Raising a 2-RDM bound without knowing the answer: 6 electrons in 7 orbitals of the molecule [NH2][AlH2] with its Al–H6 bond stretched to 2.35 Å

The molecule AlH₄N (SMILES [NH2][AlH2]), with its Al–H6 bond stretched from 1.54 to 2.35 Å. Bond lengths in Å: N–Al 1.77; Al–H5 1.54. We keep 6 electrons in 7 localized RHF/6-31G* orbitals, and freeze the other 18. Filled in the mean field: 1 = σ(N–Al), 2 = σ(Al–H5), 3 = σ(Al–H6). Empty: 4 = p(Al), 5 = σ*(Al–H6), 6 = σ*(N–Al), 7 = σ*(Al–H5).

H = Σ h_pq E_pq + ½ Σ (pq|rs)(E_pq E_rs − δ_qr E_ps), where E_pq = a_p†a_q + b_p†b_q, and a and b annihilate up and down electrons. Our bounds are for this finite model, defined by these rounded integrals, with h_pq = h_qp, (pq|rs) = (qp|rs) = (rs|pq) and all others zero. Repulsion integrals under 12 were replaced by their mean field. All energies are in millihartree.
h11 = −2325, h22 = −1930, h33 = −1592, h44 = −1493, h55 = −1435, h66 = −1388, h77 = −1360, h12 = −50, h13 = −35, h15 = 9, h16 = −55, h17 = −9, h23 = −40, h25 = −31, h26 = 34, h35 = −97, h36 = 16, h37 = −44, h56 = 40, h57 = −74, h67 = 61
(11|11) = 715, (11|22) = 234, (11|33) = 196, (11|44) = 283, (11|55) = 269, (11|66) = 436, (11|77) = 278, (22|22) = 552, (22|33) = 201, (22|44) = 284, (22|55) = 232, (22|66) = 269, (22|77) = 466, (33|33) = 441, (33|44) = 233, (33|55) = 387, (33|66) = 224, (33|77) = 212, (44|44) = 313, (44|55) = 262, (44|66) = 280, (44|77) = 284, (55|55) = 380, (55|66) = 267, (55|77) = 244, (66|66) = 345, (66|77) = 282, (77|77) = 434
(15|15) = 13, (16|16) = 83, (24|24) = 23, (25|25) = 12, (26|26) = 17, (27|27) = 109, (34|34) = 15, (35|35) = 111, (36|36) = 12, (37|37) = 12, (45|45) = 22, (46|46) = 23, (47|47) = 28, (56|56) = 26, (57|57) = 15, (67|67) = 27
(11|15) = −47, (11|16) = 126, (11|17) = −40, (11|26) = −31, (11|27) = 30, (11|35) = 46, (11|36) = −25, (11|56) = −55, (11|57) = −31, (11|67) = −54, (22|16) = −20, (22|17) = 24, (22|25) = −26, (22|27) = −99, (22|35) = 42, (22|36) = 17, (22|37) = 39, (22|56) = 29, (22|57) = 22, (33|15) = 19, (33|16) = −15, (33|25) = 28, (33|26) = 14, (33|27) = 20, (33|35) = −79, (33|37) = −19, (33|57) = 23, (33|67) = 27, (44|16) = −17, (44|27) = 27, (44|35) = 46, (44|37) = 13, (55|15) = 13, (55|25) = 22, (55|27) = 23, (55|35) = −42, (55|37) = −12, (55|57) = 13, (55|67) = 15, (66|15) = −16, (66|16) = 41, (66|17) = −13, (66|27) = 24, (66|35) = 43, (66|56) = −20, (66|67) = −21, (77|17) = 17, (77|25) = −18, (77|27) = −84, (77|35) = 41, (77|37) = 30, (77|56) = 15, (77|57) = 14
(15|16) = −24, (16|17) = −20, (16|56) = −12, (16|67) = −13, (23|27) = 14, (24|47) = 23, (25|27) = 15, (26|67) = 17, (34|45) = 17, (34|47) = 12, (35|37) = 16, (35|56) = −13, (36|56) = 14

We want a good lower bound on the energy E of the lowest singlet, and will compare with a trial state only at the end. The variational 2-RDM (two-electron reduced density matrix) lower bound, or bootstrap, is a semidefinite program. Its unknowns are the one- and two-body moments (expectation values), and it minimizes ⟨H⟩ under conditions that the true state meets. The moments that it finds, the minimizer, need not be those of any state. They can be taken real, and averaged over spin rotations and the changes of orbitals' signs that leave H unchanged. We start with the sum rules ⟨N⟩ = 6, ⟨E_pq N⟩ = 6⟨E_pq⟩ and ⟨S²⟩ = 0, and with ⟨O†O⟩ ≥ 0 for every O that removes two electrons (the P condition), adds two (Q) or moves one (G). At each step we try further conditions, going on to larger ones, up to a limit, if none gains much. We shortlist them by their results, and from that list keep the cheapest that gains at least three quarters as much as the best.

For orbital 1, say, α1 = a1†a1, β1 = b1†b1, α1′ = 1 − α1, n1 = E11, m1 = 2 − n1, S1 is its spin, and d1 projects on double occupation. Numbers are computed in floating point unless they are called proved. Proved bounds are rounded outwards. Unproved energies and gains can be off by 1 in their last digit, as we round them so that they add up. Working uses the printed numbers, an expectation value given without working uses the unrounded moments, and a 0 may be a small number rounded.

Step 1. P, Q and G give −7504.918. We show a few of the moments, rounded, in units of 10⁻⁴.
moment | meaning | minimizer
m3 | holes in σ(Al–H6) | 825
n5 | electrons in σ*(Al–H6) | 785
m2 | holes in σ(Al–H5) | 254
m3n5 | holes in σ(Al–H6) times electrons in σ*(Al–H6) | 1521
m2n7 | holes in σ(Al–H5) times electrons in σ*(Al–H5) | 419
m1n6 | holes in σ(N–Al) times electrons in σ*(N–Al) | 192
S5·S7 | spin correlation of σ*(Al–H6) and σ*(Al–H5) | −27
S2·S3 | spin correlation of σ(Al–H5) and σ(Al–H6) | −6
S5·S6 | spin correlation of σ*(Al–H6) and σ*(N–Al) | −6
E53² | a pair from σ(Al–H6) to σ*(Al–H6) | −3705
E72² | a pair from σ(Al–H5) to σ*(Al–H5) | −1935
E61² | a pair from σ(N–Al) to σ*(N–Al) | −1231

Erdahl's T1 condition is ⟨O†O + OO†⟩ ≥ 0 for any sum O of products of three annihilators. The three-body terms cancel. T2 is like T1, but for products of a creator followed by two annihilators. The negative eigenvalues of the whole T1 matrix, over spin orbitals, add up to −1289 in those units, with most weight on products of the orbitals 267 (6%), 356 (6%), 156 (6%) and 336 (5%). Those of T2 add up to −6806, led by 5†36 (3%), 3†15 (3%), 7†26 (2%) and 2†17 (2%).

To find the numbered tests, we scan thousands of simple inequalities at the minimizer, and pick a few that it breaks, favouring short ones with a large estimated gain.

(1) This tests the amplitude for moving an electron from σ*(Al–H6) to σ*(Al–H5) with the T2 operators u = b7†b1a7, v = b5†b1a7 and w = b7†b1a5, writing (u,v) for ⟨u†v + vu†⟩.
(u,u) = ⟨β1α7β7′ + β1′α7′β7⟩ = ⟨α7 − β1′α7 + β1′β7 − α7β7⟩ = 120 − 28 + 28 − 99 = 21
(v,v) = ⟨β1β5′α7 + β1′β5α7′⟩ = ⟨α7 + β1′β5 − β1′α7 − β5α7⟩ = 120 + 31 − 28 − 29 = 94
(w,w) = ⟨β1α5β7′ + β1′α5′β7⟩ = ⟨α5 − β1′α5 + β1′β7 − α5β7⟩ = 393 − 32 + 28 − 29 = 360
(u,v) = ⟨b7†b5β1′ − b7†b5α7⟩ = −16 − 26 = −42
(u,w) = ⟨a7†a5 − a7†a5β1′ − a7†a5β7⟩ = 100 − (−18) − 26 = 92
(v,w) = ⟨−a7†b7†b5a5⟩ = −45
For O = 5u + v − w, (O,O) = 25(21) + 94 + 360 + 10(−42) − 10(92) − 2(−45) = −271, which is impossible.

T2′ extends T2 by letting each of its two squares add its own single annihilators, on any of the same orbitals, to O. Braces limit O to some orbitals. Three sets in braces give the orbitals for each of O's three factors. We can ask that a few orbitals have a positive reduced density matrix, with only the electron numbers and spins that the other orbitals can complete. Its higher moments are new unknowns, shared with any other condition on those orbitals.
A condition's cost is its number of Lagrange multipliers: one for an equation or inequality, and r(r + 1)/2 for each spin block with r rows, which makes 3724 for P, Q and G. Its least eigenvalue is that of its matrix at the current minimizer, in the moments' units, with a row for each distinct product of operators. Its gain is the rise in the bound when we add it and solve again. A density matrix has a row for each allowed state. Higher moments are chosen to make the least eigenvalue as large as possible, even where kept conditions share them.
To search for good orbitals for a type of condition, we estimate the gains of many choices, solve with up to three of the most promising, and list the best. Other candidates may just take the orbitals of a numbered test. In all we solve with 14 conditions, and list 7.
condition | cost | least eigenvalue | gain
(1) with any coefficients | 6 | −11 | 0.147
T2′ on {2,3} | 81 | −0.14 | 0.000
density matrix of {1,5,7} | 105 | −2.1 | 0.292
T2 on {5,7}†{1}{3,5,6,7} | 172 | −23 | 0.265
T1 on {1,5,6,7} | 220 | −21 | 0.138
density matrices of {1,5,7}, {2,5,6} and {5,6,7} | 315 | −2.7 | 0.590
T2 on {1,5,7} | 423 | −24 | 0.260
We keep the density matrices of {1,5,7}, {2,5,6} and {5,6,7}, and the bound rises to −7504.328.

Step 2. From here on we mostly pick moments that have changed a lot, or that a test below depends on.
moment | meaning | last minimizer | minimizer
d4 | p(Al) doubly occupied | 27 | 30
n5n6 | electrons in σ*(Al–H6) times electrons in σ*(N–Al) | 119 | 83
n5n7 | electrons in σ*(Al–H6) times electrons in σ*(Al–H5) | 79 | 105
E61 | an electron from σ(N–Al) to σ*(N–Al) | −182 | −197
E42E34 | electrons from σ(Al–H5) to p(Al) and from p(Al) to σ(Al–H6) | −20 | −25

The negative eigenvalues of T1 add up to −1017, led by 167 (6%), 156 (6%), 356 (6%) and 267 (6%). Those of T2 add up to −5546, led by 6†14 (3%), 3†15 (2%), 7†26 (2%) and 2†17 (2%).

(2) This tests the amplitude for moving an electron from σ(Al–H5) to σ(Al–H6) with the T2 operators u = b4†a3a4, v = b4†a2a4 and w = b4†a4a5.
(u,u) = ⟨α3α4β4′ + α3′α4′β4⟩ = ⟨α4 − α3′α4 + α3′β4 − α4β4⟩ = 36 − 32 + 27 − 30 = 1
(v,v) = ⟨α2α4β4′ + α2′α4′β4⟩ = ⟨α4 − α2′α4 + α2′β4 − α4β4⟩ = 36 − 28 + 27 − 30 = 5
(w,w) = ⟨α4β4′α5 + α4′β4α5′⟩ = ⟨β4 − α4β4 + α4α5 − β4α5⟩ = 36 − 30 + 13 − 14 = 5
(u,v) = ⟨a3†a2α4 − a3†a2β4⟩ = 5 − (−2) = 7
(u,w) = ⟨−a5†a3α4 + a5†a3β4⟩ = −2 + (−3) = −5
(v,w) = ⟨−a5†a2α4 + a5†a2β4⟩ = −2 + 5 = 3
For O = 2u − v + w, (O,O) = 4(1) + 5 + 5 − 4(7) + 4(−5) − 2(3) = −40, which is impossible.

Doublet or quartet limits O to that spin.
We solve with 14 conditions, and list 7.
condition | cost | least eigenvalue | gain
(2) with any coefficients | 6 | −7.4 | 0.049
T2′ on {1,2} | 81 | 2.2 | 0.000
density matrix of {1,5,7} | 105 | 0 | 0.000
quartet T2 on {3,5,6,7} | 300 | −17 | 0.312
density matrices of {2,3,5}, {2,3,6}, {2,3,7} and {3,6,7} | 420 | −2.1 | 0.493
T1 on {2,3,5,6,7} | 875 | −27 | 0.462
density matrix of {1,2,3,6} | 902 | −0.99 | 0.713
The last addition has cut the gain of the density matrix of {1,5,7} from 0.292 to 0.000. We keep the density matrix of {1,2,3,6}, and the bound rises to −7503.615.

Step 3.
moment | meaning | last minimizer | minimizer
m2 | holes in σ(Al–H5) | 252 | 239
m3 | holes in σ(Al–H6) | 822 | 808
m2n6 | holes in σ(Al–H5) times electrons in σ*(N–Al) | 144 | 57
n4n6 | electrons in p(Al) times electrons in σ*(N–Al) | 108 | 30
E65 | an electron from σ*(Al–H6) to σ*(N–Al) | −34 | −30

The negative eigenvalues of T1 add up to −610, led by 167 (8%), 156 (6%), 357 (6%) and 146 (6%). Those of T2 add up to −2818, led by 2†35 (3%), 3†27 (2%), 2†16 (2%) and 5†34 (2%).

(3) This tests the amplitude for moving an electron from σ(Al–H6) to σ*(Al–H5) with the T2 operators u = b2†a2a3, v = b3†a2a3, w = b2†a3a5 and x = b3†a2a7.
(u,u) = ⟨α2β2′α3 + α2′β2α3′⟩ = ⟨β2′ − α2′β2′ + α2′α3′ − β2′α3′⟩ = 4
(v,v) = ⟨α2α3β3′ + α2′α3′β3⟩ = ⟨β3′ + α2′α3′ − α2′β3′ − α3′β3′⟩ = 10
(w,w) = ⟨β2′α3α5 + β2α3′α5′⟩ = ⟨α3′ − β2′α3′ + β2′α5 − α3′α5⟩ = 26
(x,x) = ⟨α2β3′α7 + α2′β3α7′⟩ = ⟨α2′ − α2′β3′ − α2′α7 + β3′α7⟩ = 23
(u,v) = ⟨−b3†b2 + b3†b2α2′ + b3†b2α3′⟩ = −3
(u,w) = ⟨−a5†a2β2′ + a5†a2α3′⟩ = 10
(u,x) = ⟨−a7†b2†b3a3⟩ = −5
(v,w) = ⟨a5†b3†b2a2⟩ = 8
(v,x) = ⟨−a7†a3α2′ + a7†a3β3′⟩ = −14
(w,x) = 0
For O = 2u + 2v − w + x, (O,O) = 4(4) + 4(10) + 26 + 23 + 8(−3) − 4(10) + 4(−5) − 4(8) + 4(−14) − 2(0) = −67, which is impossible.

The Brillouin conditions are ⟨[H, E_pq]⟩ = 0, which holds in any eigenstate.
We solve with 15 conditions, and list 8.
condition | cost | least eigenvalue | gain
Brillouin conditions | 21 | – | 0.011
T2 on {2,3}†{2,5}{3,7} | 172 | −7.0 | 0.059
density matrices of {2,3,5}, {2,3,7} and {3,5,7} | 315 | −1.3 | 0.280
density matrices of {2,3,5}, {2,3,6}, {2,3,7} and {3,6,7} | 420 | −1.3 | 0.279
T2′ on {2,3,5} | 606 | −13 | 0.083
T1 on {2,3,4,5,7} | 875 | −18 | 0.469
density matrix of {2,3,5,7} | 902 | −0.62 | 0.652
T1 on {1,2,3}{3,5,7}{1,2,3,5,6} | 1446 | −17 | 0.614
We keep the density matrix of {2,3,5,7}, and the bound rises to −7502.963.

Step 4. The unit is now 10⁻⁵.
moment | meaning | last minimizer | minimizer
n4 | electrons in p(Al) | 553 | 333
m2m3 | holes in σ(Al–H5) times holes in σ(Al–H6) | 1239 | 435
m3n4 | holes in σ(Al–H6) times electrons in p(Al) | 943 | 398
E54² | a pair from p(Al) to σ*(Al–H6) | 1155 | 831
E45E74 | electrons from σ*(Al–H6) to p(Al) and from p(Al) to σ*(Al–H5) | −30 | −52

The negative eigenvalues of T1 add up to −4099, led by 127 (9%), 146 (9%), 356 (7%) and 235 (7%). Those of T2 add up to −15867, led by 1†35 (4%), 2†16 (3%), 3†16 (3%) and 5†15 (3%).

(4) This tests the amplitude for moving an electron from σ*(Al–H6) to σ*(Al–H5) with the T2 operators u = b4†a4b5, v = b4†a4b7, w = α4a7 and x = β4a7.
(u,u) = ⟨α4β4′β5 + α4′β4β5′⟩ = ⟨β4 − α4β4 + α4β5 − β4β5⟩ = 166 − 158 + 61 − 60 = 9
(v,v) = ⟨α4β4′β7 + α4′β4β7′⟩ = ⟨β4 − α4β4 + α4β7 − β4β7⟩ = 166 − 158 + 47 − 46 = 9
(w,w) = ⟨α4α7 + α4α7′⟩ = ⟨α4⟩ = 166
(x,x) = ⟨β4α7 + β4α7′⟩ = ⟨β4⟩ = 166
(u,v) = ⟨b7†b5α4 − b7†b5β4⟩ = −20 − 3 = −23
(u,w) = ⟨a7†b4†b5a4⟩ = −23
(u,x) = ⟨−a7†b4†b5a4⟩ = 23
(v,w) = ⟨a4†b7†b4a7⟩ = 0
(v,x) = ⟨−a4†b7†b4a7⟩ = 0
(w,x) = ⟨α4β4⟩ = 158
For O = 2u + v + w − x, (O,O) = 4(9) + 9 + 166 + 166 + 4(−23) + 4(−23) − 4(23) + 2(0) − 2(0) − 2(158) = −215, which is impossible.

We solve with 27 conditions, and list 12.
condition | cost | least eigenvalue | gain
T2 on {4}†{4}{5,7} | 13 | −36 | 0.016
Brillouin conditions | 21 | – | 0.007
T1 on {1,5,6,7} | 220 | −34 | 0.017
T1 on {1}{1,5,6,7}{2,3,4,5,7} | 574 | −89 | 0.257
density matrix of {1,5,6,7} | 902 | −2.8 | 0.336
quartet T2 on {1,3,5,6,7} | 1275 | −95 | 0.309
T1 on {1,2,3}{3,5,7}{1,2,3,5,6} | 1446 | −130 | 0.334
T2 on {1,2,3,5,6,7}†{1}{1,2,5,6,7} | 1785 | −87 | 0.195
T2 on {1,2,3,5,6,7}†{1}{1,2,3,5,6,7} | 2676 | −108 | 0.366
T1 on {1,2,3,5,6,7} | 2695 | −149 | 0.556
T2′ on {1,5,6,7} | 2928 | −69 | 0.176
T2′ on {1,3,5,6,7}†{1,3}{1,3,5,6,7} | 4725 | −144 | 0.250
We keep T1 on {1,2,3,5,6,7}, and the bound rises to −7502.407.

Step 5.
moment | meaning | last minimizer | minimizer
n4 | electrons in p(Al) | 333 | 317
m1n7 | holes in σ(N–Al) times electrons in σ*(Al–H5) | 516 | 278
n4n6 | electrons in p(Al) times electrons in σ*(N–Al) | 50 | 212
E65² | a pair from σ*(Al–H6) to σ*(N–Al) | 366 | 300
E42E34 | electrons from σ(Al–H5) to p(Al) and from p(Al) to σ(Al–H6) | −25 | −51

The negative eigenvalues of T1 add up to −642, led by 146 (33%), 114 (12%), 277 (6%) and 355 (6%). Those of T2 add up to −5526, led by 7†14 (4%), 5†14 (3%), 4†27 (3%) and 4†35 (3%).

(5) This tests the amplitude for moving an electron from σ(Al–H5) to σ(Al–H6) with the T2 operators u = b4†a3a4, v = b4†a2a4, w = b4†a4a5 and x = b4†a4a7.
(u,u) = ⟨α3α4β4′ + α3′α4′β4⟩ = ⟨α4 − α3′α4 + α3′β4 − α4β4⟩ = 159 − 93 + 83 − 148 = 1
(v,v) = ⟨α2α4β4′ + α2′α4′β4⟩ = ⟨α4 − α2′α4 + α2′β4 − α4β4⟩ = 159 − 101 + 96 − 148 = 6
(w,w) = ⟨α4β4′α5 + α4′β4α5′⟩ = ⟨β4 − α4β4 + α4α5 − β4α5⟩ = 159 − 148 + 43 − 43 = 11
(x,x) = ⟨α4β4′α7 + α4′β4α7′⟩ = ⟨β4 − α4β4 + α4α7 − β4α7⟩ = 159 − 148 + 36 − 33 = 14
(u,v) = ⟨a3†a2α4 − a3†a2β4⟩ = 13 − 0 = 13
(u,w) = ⟨−a5†a3α4 + a5†a3β4⟩ = −(−5) + (−19) = −14
(u,x) = ⟨−a7†a3α4 + a7†a3β4⟩ = −5 + 7 = 2
(v,w) = ⟨−a5†a2α4 + a5†a2β4⟩ = −6 + 8 = 2
(v,x) = ⟨−a7†a2α4 + a7†a2β4⟩ = −(−2) + (−9) = −7
(w,x) = ⟨a7†a5α4 − a7†a5β4⟩ = 1 − (−1) = 2
For O = 4u − 3v + 2w − x, (O,O) = 16(1) + 9(6) + 4(11) + 14 − 24(13) + 16(−14) − 8(2) − 12(2) + 6(−7) − 4(2) = −498, which is impossible.

We solve with 17 conditions, and list 11.
condition | cost | least eigenvalue | gain
(5) alone | 1 | – | 0.012
T2 on {4}†{4}{2,3,5,7} | 46 | −17 | 0.016
density matrices of {2,3,4}, {2,4,7}, {3,4,5} and {4,5,6} | 420 | −2.4 | 0.059
T2 on {4,7}†{4,5,7}{1,2,3,4,7} | 1678 | −17 | 0.027
T2 on {1,2,3,5,6,7}†{1}{1,2,3,5,6,7} | 2676 | −31 | 0.061
T2′ on {3,4,5,7} | 2928 | −41 | 0.029
quartet T2 on {1,2,3,5,6,7} | 4095 | −43 | 0.240
all of T1 | 6958 | −52 | 0.223
T2′ on {1,2,5,6,7} | 10455 | −116 | 0.168
T2 on {1,3,4,5,7}†{1,4,5,7}{1,2,3,4,5,7} | 15365 | −53 | 0.090
T2 on {1,2,3,4,5,6,7}†{1,3,4,5,6,7}{1,3,4,5,6,7} | 37443 | −104 | 0.257
We keep quartet T2 on {1,2,3,5,6,7}, and the bound rises to −7502.167.

We stop here, as the conditions' gains have become small next to their total so far.

How much is still missing? The bound has risen by 2.751, while the sum of T2's negative eigenvalues, in units of 10⁻⁴, has gone from −6806 to −202. But that sum can't see what T2 itself misses, so a small one doesn't mean a small gap. To know, we need an upper bound.
A configuration lists the number of electrons in each orbital. The upper bound comes from a trial state, here the lowest singlet eigenvector, at −7501.688. Its main configurations, with their weights rounded down, are 2220000 94.8%, 2200200 3.3%, 2020002 0.79%, 0220020 0.26%, 2200101 0.24%, 2020101 0.08%. So the gap was 3.230 and is now 0.479, with 85% of it closed.

These five additions cost 8909. Leaving out each addition in turn would lose 0.001, 0.089, 0.101, 0.031 and 0.240. For comparison, P, Q and G would leave 0.770 with all of T1 at a cost of 6958, or 0.035 with all of T2′ at a cost of 74781.

For the conditions that we kept, the Lagrange multipliers write H as a constant plus terms with nonnegative expectation values (a sum-of-squares certificate, too long to print). Rounding them and the trial state, checking in exact arithmetic and rounding the result outwards proves −7502.168 ≤ E ≤ −7501.687.
Evaluating the certificate in the trial state shows where the remaining gap is, rounded so as to add up: 0.091 in P, 0.051 in Q, 0.053 in G, 0.004 in the density matrices of {1,5,7}, {2,5,6} and {5,6,7}, 0.045 in the density matrix of {1,2,3,6}, 0.034 in the density matrix of {2,3,5,7}, 0.054 in T1 on {1,2,3,5,6,7} and 0.147 in quartet T2 on {1,2,3,5,6,7}.